3-state Potts model on the compressed body-centred tetragonal lattice, with J₁, J₂, J₃ and J₄

The infinite compressed body-centred tetragonal lattice consists of the integer points (x, y, z) with all three coordinates even or all odd, with metric R² = 2x² + 2y² + z². Each site has one of 3 colours s, and H = Σ J δ(sᵢ, sⱼ), counting each pair once, with couplings labelled by symmetry class.

class | R² | example | pairs per site
1 | 4 | (0,0,0) to (0,0,2) | 1
2 | 5 | (0,0,0) to (1,1,1) | 4
3 | 8 | (0,0,0) to (2,0,0) | 2
4 | 12 | (0,0,0) to (2,0,2) | 4

Bound the ground-state energy per site, E₀, for (J₁, J₂, J₃, J₄) = (4, −3, 3, 2), (4, 3, −1, −2), (3, 1, 2, 2) and (6, −4, 1, 1).

With spatial averages P = ⟨δ(sᵢ, sⱼ)⟩, the energy per site is E = J₁P₁ + 4J₂P₂ + 2J₃P₃ + 4J₄P₄. An inequality that holds in every state of a small cluster can be averaged over all the cluster's symmetry images. That makes it a linear constraint on these moments in any configuration, periodic or not. Below, a, b, c, … are the values on a cluster's sites, in order, and brackets give the classes of their pairs. Each step adds a constraint that the last optimum violates, and minimizes E again. The steps were picked from a wider search, with the final certificate known.

For (4, −3, 3, 2), E = 4P₁ − 12P₂ + 6P₃ + 8P₄. Term by term, E ≥ −12 at the moments (P₁, P₂, P₃, P₄) = (0, 1, 0, 0).
On the triangle a (0,0,0), b (1,1,1), c (2,0,2) [ab, bc in class 2; ac in 4], weights 1, −1, 1 give ⟨Σ N²⟩ = 3 − 4P₂ + 2P₄ ≥ 1, or L₁ = 1 − 2P₂ + P₄ ≥ 0. Here N is the total weight of the sites of one colour, and 3 integers with a given sum have the least Σ N² when as equal as possible. It was −1 at the last optimum; now linear programming gives E ≥ −6 at (0, 1/2, 0, 0).
On the rectangle a (0,0,0), b (2,0,0), c (0,0,2), d (2,0,2) [ac, bd in 1; ab, cd in 3; ad, bc in 4], unit weights give ⟨Σ N²⟩ = 4 + 4P₁ + 4P₃ + 4P₄ ≥ 4+1+1, or L₂ = −1 + 2P₁ + 2P₃ + 2P₄ ≥ 0. It was −1; now E ≥ −5 at (0, 3/4, 0, 1/2).
On (0,0,0), (2,0,0), (1,1,1) [ac, bc in 2; ab in 3], weights 1, 1, −1 give ⟨Σ N²⟩ = 3 − 4P₂ + 2P₃ ≥ 1, or L₃ = 1 − 2P₂ + P₃ ≥ 0. It was −1/2; now E ≥ −4 at (0, 5/8, 1/4, 1/4).
On a (0,0,0), b (2,0,0), c (1,−1,1), d (1,1,1), e (0,0,2) [ae in 1; ac, ad, bc, bd, ce, de in 2; ab, cd in 3; be in 4], weights 1, 1, −1, −1, 1 give ⟨Σ N²⟩ = 5 + 2P₁ − 12P₂ + 4P₃ + 2P₄ ≥ 1, or L₄ = 2 + P₁ − 6P₂ + 2P₃ + P₄ ≥ 0. It was −1; now E ≥ −3 at (0, 1/2, 1/2, 0).
On the octahedron a (0,0,0), b (2,0,0), c (1,−1,1), d (1,1,1), e (0,0,2), f (2,0,2) [ae, bf in 1; ac, ad, bc, bd, ce, cf, de, df in 2; ab, cd, ef in 3; af, be in 4], weights 1, 1, −1, −1, 1, 1 give ⟨Σ N²⟩ = 6 + 4P₁ − 16P₂ + 6P₃ + 4P₄ ≥ 1+1, or L₅ = 2 + 2P₁ − 8P₂ + 3P₃ + 2P₄ ≥ 0. It was −1/2; now E ≥ −5/2 at (1/2, 3/8, 0, 0).
The certificate is E + 5/2 = (1/2)L₂ + (3/2)L₅ + (1/2)P₃ + 4P₄, in which no term is negative. From above, a search of periodic cells suggests colour 1 at (0,0,0); colour 2 at (0,0,2); otherwise colour 3, with periods (1,1,1), (−1,−1,3), (−2,2,2) (4-site cell). Per cell 2 of 4, 6 of 16, 0 of 8 and 0 of 16 pairs are alike, which matches the optimum, so E₀ = −5/2.
Relative to the ordering energy (a uniformly random configuration’s energy minus this one’s), 2 + 5/2 = 9/2, the gap went 211%, 78%, 56%, 33%, 11%, 0, and dropping one constraint reopens it to 11% (L₂) or 11% (L₅). For general couplings the multipliers are (J₁ + J₂)/2 on L₂, −J₂/2 on L₅, (J₂ + 4J₃ − 2J₁)/2 on P₃ and 4J₄ − J₁ on P₄. Varying J₂ alone, the proof holds for −4 ≤ J₂ ≤ 0. Below −4 the structure is beaten by colour 1 where x − y ≡ 0 mod 4; otherwise colour 2 (2-site cell), with moments (1, 1/2, 0, 0). Above 0 it is beaten by colour 1 where 3x + 3y + z ≡ 0, 1, 3, 10 mod 12; colour 2 for 2, 4, 5, 7; otherwise colour 3 (12-site cell), with moments (1/2, 1/4, 0, 0).

For (4, 3, −1, −2), E = 4P₁ + 12P₂ − 2P₃ − 8P₄. With L₁ to L₅, E ≥ −10 at (0, 0, 1, 1).
On (0,0,0), (2,0,0), (0,0,2) [ac in 1; ab in 3; bc in 4], weights 1, −1, 1 give ⟨Σ N²⟩ = 3 + 2P₁ − 2P₃ − 2P₄ ≥ 1, or L₆ = 1 + P₁ − P₃ − P₄ ≥ 0. It was −1; now E ≥ −8 at (0, 0, 0, 1).
On the tetrahedron a (1,1,−1), b (0,0,0), c (2,0,0), d (1,1,1) [ad in 1; ab, ac, bd, cd in 2; bc in 3], unit weights give ⟨Σ N²⟩ = 4 + 2P₁ + 8P₂ + 2P₃ ≥ 4+1+1, or L₇ = −1 + P₁ + 4P₂ + P₃ ≥ 0. It was −1; now E ≥ −7 at (1/2, 0, 1/2, 1).
The certificate is E + 7 = 3L₆ + L₇ + 8P₂ + 5(1 − P₄). Take colour 1 where x + y + z ≡ 0 mod 4; colour 2 for 2; otherwise colour 3 (4-site cell). Per cell 2 of 4, 0 of 16, 4 of 8 and 16 of 16 pairs are alike, which matches the optimum, so E₀ = −7.
Relative to the ordering energy, 2 + 7 = 9, the gap went 33%, 11%, 0, and dropping one constraint reopens it to 33% (L₆) or 11% (L₇). The simpler choice of colour 1 where x ≡ 0 mod 2; otherwise colour 2 (2-site cell) has moments (1, 0, 1, 1), so the certificate's nonzero term is L₇ = 1, and it lies 1 above the lower bound.

For (3, 1, 2, 2), E = 3P₁ + 4P₂ + 4P₃ + 8P₄. With L₁ to L₇, E ≥ 2 at (1/2, 1/8, 0, 0).
On the rhombus a (1,−1,−1), b (0,0,0), c (2,0,0), d (1,1,1) [ab, ac, bd, cd in 2; bc in 3; ad in 4], unit weights give ⟨Σ N²⟩ = 4 + 8P₂ + 2P₃ + 2P₄ ≥ 4+1+1, or L₈ = −1 + 4P₂ + P₃ + P₄ ≥ 0. It was −1/2; now E ≥ 5/2 at (0, 1/8, 1/2, 0).
The certificate is E − 5/2 = (3/2)L₂ + L₈ + 4P₄. Take colour 1 where 3x + 3y + z ≡ 0, 1, 3, 10 mod 12; colour 2 for 2, 4, 5, 7; otherwise colour 3 (12-site cell). Per cell 6 of 12, 12 of 48, 0 of 24 and 0 of 48 pairs are alike, and the moments are (1/2, 1/4, 0, 0), so E₀ = 5/2.
Relative to the ordering energy, 19/3 − 5/2 = 23/6, the gap went 13%, 0, and dropping one constraint reopens it to 39% (L₂) or 13% (L₈). The simpler choice of colour 1 where 3x + 3y + 2z ≡ 0, 4 mod 12; colour 2 for 6, 10; otherwise colour 3 (6-site cell) has moments (1/3, 1/6, 1/3, 0), so the certificate's nonzero term is L₂ = 1/3, and it lies (3/2)·(1/3) = 1/2 above the lower bound.

For (6, −4, 1, 1), E = 6P₁ − 16P₂ + 2P₃ + 4P₄. With L₁ to L₈, E ≥ −36/5 at (0, 3/5, 4/5, 1/5).
On (0,0,0), (1,1,1), (0,0,2) [ac in 1; ab, bc in 2], weights 1, −1, 1 give ⟨Σ N²⟩ = 3 + 2P₁ − 4P₂ ≥ 1, or L₉ = 1 + P₁ − 2P₂ ≥ 0. It was −1/5; now E ≥ −20/3 at (0, 1/2, 2/3, 0).
On a (1,1,−1), b (0,0,0), c (2,0,0), d (1,1,1), e (0,0,2), with [ab] for δ(a, b), add these lines, whose means follow the arrows:
  2([ad] + [be]) → 4P₁
  −([ab] + [ac]) − 2([bd] + [cd] + [de]) → −8P₂
  [bc] → P₃
  2[ce] → 2P₄
Over 3⁵ states the least sum is −3, so L₁₀ = 3 + 4P₁ − 8P₂ + P₃ + 2P₄ ≥ 0. It was −1/3; now E ≥ −19/3 at (1/6, 7/12, 2/3, 1/6).
On a (0,0,−2), b (2,0,−2), c (1,−1,−1), d (1,1,−1), e (0,0,0), f (2,0,0), g (1,−1,1), k (1,1,1), l (0,0,2), m (2,0,2), o (1,−1,3), p (1,1,3), add:
  4([cg] + [dk] + [el] + [fm]) + 2([ae] + [bf] + [go] + [kp]) → 24P₁
  −([ac] + [ad] + [bc] + [bd] + [lo] + [lp] + [mo] + [mp]) − 4([ce] + [cf] + [de] + [df] + [gl] + [gm] + [kl] + [km]) − 6([eg] + [ek] + [fg] + [fk]) → −64P₂
  2([cd] + [ef] + [gk] + [lm]) → 8P₃
  4([ck] + [dg] + [em] + [fl]) → 16P₄
Over 3¹² states the least sum is −24, so L₁₁ = 3 + 3P₁ − 8P₂ + P₃ + 2P₄ ≥ 0. It was −1/6; now E ≥ −6 at (0, 1/2, 1/2, 1/4).
The certificate is E + 6 = 2L₁₁. Take colour 1 where z ≡ 0, 1 mod 4; otherwise colour 2 (4-site cell). Per cell 0 of 4, 8 of 16, 8 of 8 and 0 of 16 pairs are alike, and the moments are (0, 1/2, 1, 0), so E₀ = −6.
Relative to the ordering energy, −4/3 + 6 = 14/3, the gap went 26%, 14%, 7.1%, 0, and dropping one constraint reopens it to 7.1% (L₁₁). The simpler choice of colour 1 everywhere has moments (1, 1, 1, 1), so the certificate's nonzero term is L₁₁ = 1, and it lies 2·1 = 2 above the lower bound.

The searches whose results were kept took 0.4 s.